The saturation field of the Hubbard model with exchange on the star lattice

Spin-½ electrons move on an infinite two-dimensional lattice with sites A, B, C, D, E and F in each cell. Each cell's bonds, with the far end's cell offset in brackets, are of two types:
  α (in triangles): A–B, A–C, B–C, D–E, D–F, E–F
  β (between triangles): A–D, E–B(1,0), F–C(0,1)
Each site has three bonds.

  H = Σ_bonds [−t T_ij + J S_i·S_j] + Σ_sites U d_i,

with T_ij = Σ_σ (c†_iσ c_jσ + h.c.), n_i = n_i↑ + n_i↓, d_i = n_i↑ n_i↓ and S_i the spin at i. Here t = 1, J = −1 and U = 4. There is n = 1 electron per site. A field adds −ω times the total Sᶻ. What is the least ω = ω_c at which the state with all spins up is a ground state?

Bounds are rounded outwards (lower ones down, upper ones up), and Lanczos's values of Δ up. Percentages come from the printed bounds.

A lower bound on ω_c. The polarized state cannot hop, and is an eigenstate of H with energy −0.375 per site. If one flipped spin changes H by Δ, a dilute gas of them wins for ω < −Δ. Apply S⁻_B − S⁻_C − S⁻_E + S⁻_F, summed over the cells R with phase exp(ik·R) at k = (0, 0). Lanczos's recursion from this state has the diagonal elements 2.5, 5.25, 761/140, ≈5.5541, ≈5.4756 and squared couplings 10, 7, 62557/9800, ≈4.8426. Numbers marked ≈ are rounded from exact fractions, which the later steps use. Two vectors give Δ = 3.875 − √(121/64 + 10) ≤ 0.4268, and further ones −0.0133, −0.1292 and −0.1547.
A larger basis has every configuration, up to translation, that H reaches in a few steps from a flip within one site. At k = (0, 0) the proved bounds are:
steps | configurations | ω_c is at least
1 | 24 | 0.0000
2 | 48 | 0.0491
3 | 84 | 0.1371
4 | 132 | 0.1601
6 | 288 | 0.1694
9 | 612 | 0.1703
Going on to 888 configurations adds nothing at this precision.
The flip can also fall apart. A hole at k = (0, 0) changes H by at most −1.2500, and a distant down electron at k = (0, 0) by at most 1.7500, which together prove nothing.

An upper bound. Spread the terms of one cell of H − ωSᶻ − μ Σ n_i over equivalent places in a cluster operator h, or in several (I, II, …). The whole is then a positive sum of symmetric copies of these, so if all spins up is lowest in each, it is an exact ground state. The table has the least ω for which this was proved, with each type of term's total shared equally and with the shares optimized. In equal sharing, each of several clusters counts once for every symmetric copy that it has per cell. All sites are equivalent. Sites are named by position, so B10 is site B of cell (1,0).
row | sites | bonds | equal weights | optimized | excess over 0.1703 | seconds
(a) | A00 B00; A00 D00 | 1α; 1β | 2.189 | 2.189 | 1185% | <0.1
(b) | A00 B00 D00 | 1α 1β | 2.327 | 1.703 | 900% | <0.1
(c) | A00 B00 C00 D00 | 3α 1β | 1.233 | 0.762 | 347% | 0.1
(d) | A00 D00 E00 F00 C01 | 3α 2β | 1.179 | 0.640 | 276% | 0.3
(e) | A00 B00 C00 D00 E00 F00 | 6α 1β | 2.152 | 0.643 | 278% | 0.6
(f) | A00 D00 E00 F00 C01 B10 | 3α 3β | 1.698 | 0.561 | 229% | 0.5
(g) | A00 B00 C00 D00 E00 F00 C01 | 6α 2β | 1.030 | 0.588 | 245% | 3

Row (a), with sites numbered from 1 as listed, has bonds α 12 in I and β 12 in II. At ω = 2.19 and μ = 1.158, take
  h on I = −6 T_12 − 6 S_1·S_2 + 16(d_1 + d_2)/2 − 4.632(n_1 + n_2)/2 − 8.76(Sᶻ_1 + Sᶻ_2)/2.
  h on II = −3 T_12 − 3 S_1·S_2 + 8(d_1 + d_2)/2 − 2.316(n_1 + n_2)/2 − 4.38(Sᶻ_1 + Sᶻ_2)/2.
All spins up has −10.512 and −5.256. With Sᶻ lower by ½, 1, 3/2, … the lowest levels exceed that by about 0.006, 0.003, 4.39, 8.76 on I; 0.003, 0.002, 2.19, 4.38 on II. So ω_c ≤ 2.19. The table's 2.189 has a separate certificate, not shown, with less rounded coefficients.

Row (b) has bonds α 12, β 13. At ω = 1.71 and μ = 1.978, take
  h = −6 T_12 − 3 T_13 − 6 S_1·S_2 − 3 S_1·S_3 + 15.608 d_1 + 7.999 d_2 + 0.393 d_3 − 7.76 n_1 − 3.956 n_2 − 0.152 n_3 − 5.123 Sᶻ_1 − 3.42 Sᶻ_2 − 1.717 Sᶻ_3.
All spins up has −19.248. The levels exceed that by about 0.43, 0.01, 1.53, 2.37, 7.95, 10.26. So ω_c ≤ 1.71. The table's 1.703 has a separate certificate.

Row (d) has bonds α 23 24 34, β 12 45. At ω = 0.65 and μ = 2.048, take
  h = −3.727(T_23 + T_34)/2 − 2.273 T_24 − 3(T_12 + T_45)/2 − 3.672(S_2·S_3 + S_3·S_4)/2 − 2.328 S_2·S_4 − 3(S_1·S_2 + S_4·S_5)/2 + 3.274(d_1 + d_5)/2 + 16.553(d_2 + d_4)/2 + 4.173 d_3 − 2.03(n_1 + n_5)/2 − 8.292(n_2 + n_4)/2 − 1.966 n_3 − 1.088(Sᶻ_1 + Sᶻ_5)/2 − 2.376(Sᶻ_2 + Sᶻ_4)/2 − 0.436 Sᶻ_3.
All spins up has −16.488. The levels exceed that by about 0.006, 0.01, 0.02, 0.02, 0.41, 0.51, 1.35, 2.05, 3.15, 3.90. So ω_c ≤ 0.65. The table's 0.640 has a separate certificate.

Row (f) has bonds α 23 24 34, β 12 36 45. At ω = 0.57 and μ = 2.013, take
  h = −6(T_23 + T_24 + T_34)/3 − 3(T_12 + T_36 + T_45)/3 − 6(S_2·S_3 + S_2·S_4 + S_3·S_4)/3 − 3(S_1·S_2 + S_3·S_6 + S_4·S_5)/3 + 3.509(d_1 + d_5 + d_6)/3 + 20.491(d_2 + d_3 + d_4)/3 − 2.072(n_1 + n_5 + n_6)/3 − 10.006(n_2 + n_3 + n_4)/3 − 0.642(Sᶻ_1 + Sᶻ_5 + Sᶻ_6)/3 − 2.778(Sᶻ_2 + Sᶻ_3 + Sᶻ_4)/3.
All spins up has −16.038. The levels exceed that by about 0.005, 0.03, 0.01, 0.02, 0.15, 0.15, 0.38, 0.76, 1.15, 1.98, 2.86, 3.42. So ω_c ≤ 0.57. The table's 0.561 has a separate certificate.

Row (f) is best, and equal weights reach only 1.03. Result: 0.1703 ≤ ω_c ≤ 0.561. So no larger complex can lie more than 0.3907 per flip below the best of the trial states. The upper bound comes from the separate certificate for row (f).